Ternary alloy on the fcc lattice: how to share the energy among clusters

The infinite fcc lattice consists of the integer points (x, y, z) with x + y + z even, with metric R² = x² + y² + z². Each site holds an atom X, Y or Z. An X or Y has the energy −μ, and a pair of them has V, labelled by its symmetry class and species. Z has no energy.

class | R² | example | pairs per site
1 | 2 | (0,0,0) to (1,1,0) | 6

Bound the ground-state energy per site, E₀, for (V₁_XX, V₁_YY, V₁_XY, μ_X, μ_Y) = (6, 5, 2, 9, 18), (20, 4, 4, 49, 36) and (5, 3, 1, 17, 2).

With θ and P the fractions of sites and of ordered pairs that hold those species, the energy per site is E = 6V₁_XX P₁_XX + 6V₁_YY P₁_YY + 12V₁_XY P₁_XY − μ_X θ_X − μ_Y θ_Y. If a cluster's energy ε averages to E over its symmetry images, then E₀ ≥ min ε. Equal shares divide each coefficient by the number of such terms in the cluster. Optimized shares, from a linear program, move weight between terms that are congruent under the lattice's symmetries. Consistent marginals also allow differences of congruent products that are not in H, which average to zero too. Every bound is checked exactly on all states. The clusters need not be nested, and a site's letter also stands for its value.

sites | cluster | terms in θ_X, θ_Y, P₁_XX, P₁_YY, P₁_XY | states up to symmetry
4 | a (0,0,0), b (1,1,0), c (1,0,1), d (0,1,1) | 4, 4, 6, 6, 12 | 15
6 | a (1,0,−1), b (1,−1,0), c (0,0,0), d (2,0,0), e (1,1,0), f (1,0,1) | 6, 6, 12, 12, 24 | 56
7 | a (0,1,−1), b (1,2,−1), c (0,0,0), d (1,1,0), e (2,2,0), f (1,0,1), g (2,1,1) | 7, 7, 12, 12, 24 | 276
8 | a (0,0,0), b (2,2,0), c (1,0,1), d (0,1,1), e (2,1,1), f (1,2,1), g (0,0,2), k (2,2,2) | 8, 8, 12, 12, 24 | 1053

The 4-site cluster can be checked by hand. The table below lists its states up to symmetry, with their sums of the terms in θ_X, θ_Y, P₁_XX, P₁_YY, P₁_XY, and their energies.
For (6, 5, 2, 9, 18), equal shares for (θ_X, θ_Y, P₁_XX, P₁_YY, P₁_XY) are (−9/4, −9/2, 6, 5, 2), which gives ε₁ ≥ −19/4.
For (20, 4, 4, 49, 36), equal shares are (−49/4, −9, 20, 4, 4), which gives ε₂ ≥ −73/4.
For (5, 3, 1, 17, 2), equal shares are (−17/4, −1/2, 5, 3, 1), which gives ε₃ ≥ −17/4.

abcd | sums of its terms | 4ε₁ | 4ε₂ | 4ε₃
ZZZZ | 0, 0, 0, 0, 0 | 0 | 0 | 0
ZZZX | 1, 0, 0, 0, 0 | −9 | −49 | −17
ZZZY | 0, 1, 0, 0, 0 | −18 | −36 | −2
ZZXX | 2, 0, 1, 0, 0 | 6 | −18 | −14
ZZXY | 1, 1, 0, 0, 1 | −19 | −69 | −15
ZZYY | 0, 2, 0, 1, 0 | −16 | −56 | 8
ZXXX | 3, 0, 3, 0, 0 | 45 | 93 | 9
ZXXY | 2, 1, 1, 0, 2 | 4 | −22 | −8
ZXYY | 1, 2, 0, 1, 2 | −9 | −73 | −1
ZYYY | 0, 3, 0, 3, 0 | 6 | −60 | 30
XXXX | 4, 0, 6, 0, 0 | 108 | 284 | 52
XXXY | 3, 1, 3, 0, 3 | 51 | 105 | 19
XXYY | 2, 2, 1, 1, 4 | 22 | −10 | 10
XYYY | 1, 3, 0, 3, 3 | 21 | −61 | 25
YYYY | 0, 4, 0, 6, 0 | 48 | −48 | 64

For (6, 5, 2, 9, 18), take species Y at (0,0,0); species X at (0,1,1); otherwise species Z, with periods (2,0,0), (0,2,0), (0,0,2) (4-site cell). Its moments (θ_X, θ_Y, P₁_XX, P₁_YY, P₁_XY) are (1/4, 1/4, 0, 0, 1/12), so E₀ ≤ −19/4. The table gives a lowest state of each cluster under equal shares, and its lower bounds. Gaps, in brackets, are relative to the ordering energy (a uniformly random configuration’s energy minus this one’s), 1 + 19/4 = 23/4. Consistent marginals gain nothing over optimized shares on these clusters. An entry “same” repeats the bound to its left.

sites | lowest state | equal | optimized
4 | ZZXY | −19/4 | same
6 | ZZYYZZ | −6 (22%) | same
7 | ZYYZZZY | −54/7 (52%) | −6 (22%)
8 | YYZZZZYY | −9 (74%) | −6 (22%)

So E₀ = −19/4. On 7 sites equal shares pick ZYYZZZY, which, averaged over the cluster's symmetries, gives ⟨dʸ⟩ = 0 but ⟨aʸ⟩ = 1/2 (aˣ is 1 if a holds X, and otherwise 0), although these are congruent.

For (20, 4, 4, 49, 36), take species X at (0,0,0); species Z at (0,1,1); otherwise species Y, with periods (2,0,0), (0,2,0), (0,0,2) (4-site cell). Its moments are (1/4, 1/2, 0, 1/6, 1/6), so E₀ ≤ −73/4. Gaps, in brackets, are relative to the ordering energy, −7 + 73/4 = 45/4. Consistent marginals gain nothing over optimized shares on these clusters.

sites | lowest state | equal | optimized
4 | ZXYY | −73/4 | same
6 | ZXYYXZ | −61/3 (19%) | same
7 | XYYZXXY | −171/7 (55%) | −61/3 (19%)
8 | XXZYYZXX | −51/2 (64%) | −61/3 (19%)

So E₀ = −73/4. On 7 sites equal shares pick XYYZXXY, which gives ⟨aʸdˣ⟩ = 0 but ⟨aʸbˣ⟩ = 1/2.

For (5, 3, 1, 17, 2), take species X at (0,0,0); otherwise species Z, with periods (2,0,0), (0,2,0), (0,0,2) (4-site cell). Its moments are (1/4, 0, 0, 0, 0), so E₀ ≤ −17/4. Gaps, in brackets, are relative to the ordering energy, 1/3 + 17/4 = 55/12. Consistent marginals gain nothing over optimized shares on these clusters.

sites | lowest state | equal | optimized
4 | ZZZX | −17/4 | same
6 | ZZXXZZ | −17/3 (31%) | same
7 | ZXXZZZX | −51/7 (66%) | −17/3 (31%)
8 | XXZZZZXX | −17/2 (93%) | −17/3 (31%)

So E₀ = −17/4. On 7 sites equal shares pick ZXXZZZX, which gives ⟨dˣ⟩ = 0 but ⟨aˣ⟩ = 1/2.

The linear programs for the two largest clusters took 0.1 s on 7 sites and 0.3 s on 8 sites.